Free energy of the spin-½ transverse-field Ising ferromagnet on the ruby lattice at T = 3

The infinite ruby lattice has sites A to F in each cell (x,y). The bonds are A–B, A–C, A–D(−1,0), A–E(0,−1), B–C, B–D, B–F(0,−1), C–E, C–F(−1,0), D–E, D–F, E–F and their translates, where a bare letter means cell 0. Each site has Pauli matrices X, Y, Z, and H is the sum of −XᵢXⱼ over bonds and −Zᵢ over sites. Bound f = −T ln tr e^(−H/T) per site.

Bounds are rounded outwards (lower ones down, upper ones up). Gaps and their scale Δ come from the printed numbers, and Δ is rounded up.

Cover the lattice with copies of a tile of N sites. The product of their Gibbs states gives Nf ≤ −T ln tr e^(−H_tile/T) + ⟨cut bonds⟩ (Gibbs–Bogoliubov). For a lower bound, put bonds related by H's symmetries in one class, and divide each coupling in the tile by the share of its class that the tiles keep. H is then the mean of that tiling's symmetric images, and as f is concave in H, Nf is at least the scaled tile's free energy.

The tile 1 = A, 2 = B, 3 = C, 4 = D, 5 = E, 6 = F has the trace e^(3.07) + e^(3.05) + e^(2.10) + e^(2.09) + e^(1.68) + … ≈ 143.84, and the cut bonds average zero, so f ≤ −2.4843. Scaling 2–4, 3–5 by 3 makes the trace e^(4.30) + e^(4.29) + e^(2.88) + e^(2.87) + e^(2.84) + … ≈ 316.8, so f ≥ −2.8792.

Now order the sites by y, then x, then letter. Give each a shield, a few earlier sites, and let h be its bonds to earlier sites plus its field. By strong subadditivity, f is at least the mean over sites of ⟨h⟩ − T[S(site and shield) − S(shield)]. Each term alone is at least −T ln λmax(R), where R is e^(−h/T) traced over the site.
A has the earlier neighbours D(−1,0), E(0,−1), and R has eigenvalues 2.112 (×2), 2.582 (×2). Its shield then grows by F(−1,0), F(0,−1).
B has the earlier neighbours A, F(0,−1), and R has eigenvalues 2.112 (×2), 2.582 (×2). Its shield then grows by F(−1,0), E(1,−1).
C has the earlier neighbours B, A, F(−1,0), and R has eigenvalues 2.226 (×6), 3.218 (×2). Its shield then grows by E(1,−1).
D has the earlier neighbour B, and R = 2.226. Its shield then grows by C, E(1,−1), F(1,−1).
E has the earlier neighbours D, C, and R has eigenvalues 2.112 (×2), 2.582 (×2). Its shield then grows by F(1,−1), E(1,−1).
F has the earlier neighbours E, D, and R has eigenvalues 2.112 (×2), 2.582 (×2). Its shield then grows by F(1,−1), E(1,−1).
So −(1/2) ln(2.582 × 2.582 × 3.218 × 2.226 × 2.582 × 2.582) gives f ≥ −2.89. The Markov entropy decomposition instead minimizes that mean over density matrices that agree wherever their images under H's symmetries overlap, with shields grown to k sites. Its gap to the best tiling's f ≤ −2.4843 is given relative to Δ = 0.536, the most that the best lower bound lets f lie below −T ln 2.
k | unknown averages | f ≥ | gap/Δ | time
1 | 66 | −2.7640 | 52% | 0.3 s
2 | 66 | −2.6880 | 38% | 0.3 s
3 | 271 | −2.6462 | 30% | 0.7 s
4 | 1031 | −2.6152 | 24% | 4 s

These are some uncertified averages in the density matrices that attain those bounds.
average | k = 1 | k = 2 | k = 4
⟨XX⟩ on A, B | 0.529 | 0.493 | 0.460
⟨XX⟩ on A, D(−1,0) | 0.529 | 0.486 | 0.395
⟨Z⟩ on A | 0.241 | 0.254 | 0.266
⟨XX⟩ on D(−1,0), E(0,−1) | 0.943 | 0.937 | 0.268
⟨XX⟩ on A, F(0,−1) | 0.942 | 0.475 | 0.303
⟨XX⟩ on B, F(−1,0) | 0.539 | 0.930 | 0.268

With translations as the only lattice symmetry, k = 2 gives −2.7575. For comparison, the high-temperature series −T ln 2 − (3/2)T⁻¹ − (1/3)T⁻² + (5/12)T⁻³ is no bound. It is set beside the bounds on f here.
T | k = 2 ≥ | tiles ≤ | series
12 | −8.462 | −8.417 | −8.445
6 | −4.454 | −4.360 | −4.416
3 | −2.688 | −2.484 | −2.601
3/2 | −2.178 | −1.789 | −2.064
3/4 | −2.129 | −1.621 | −2.125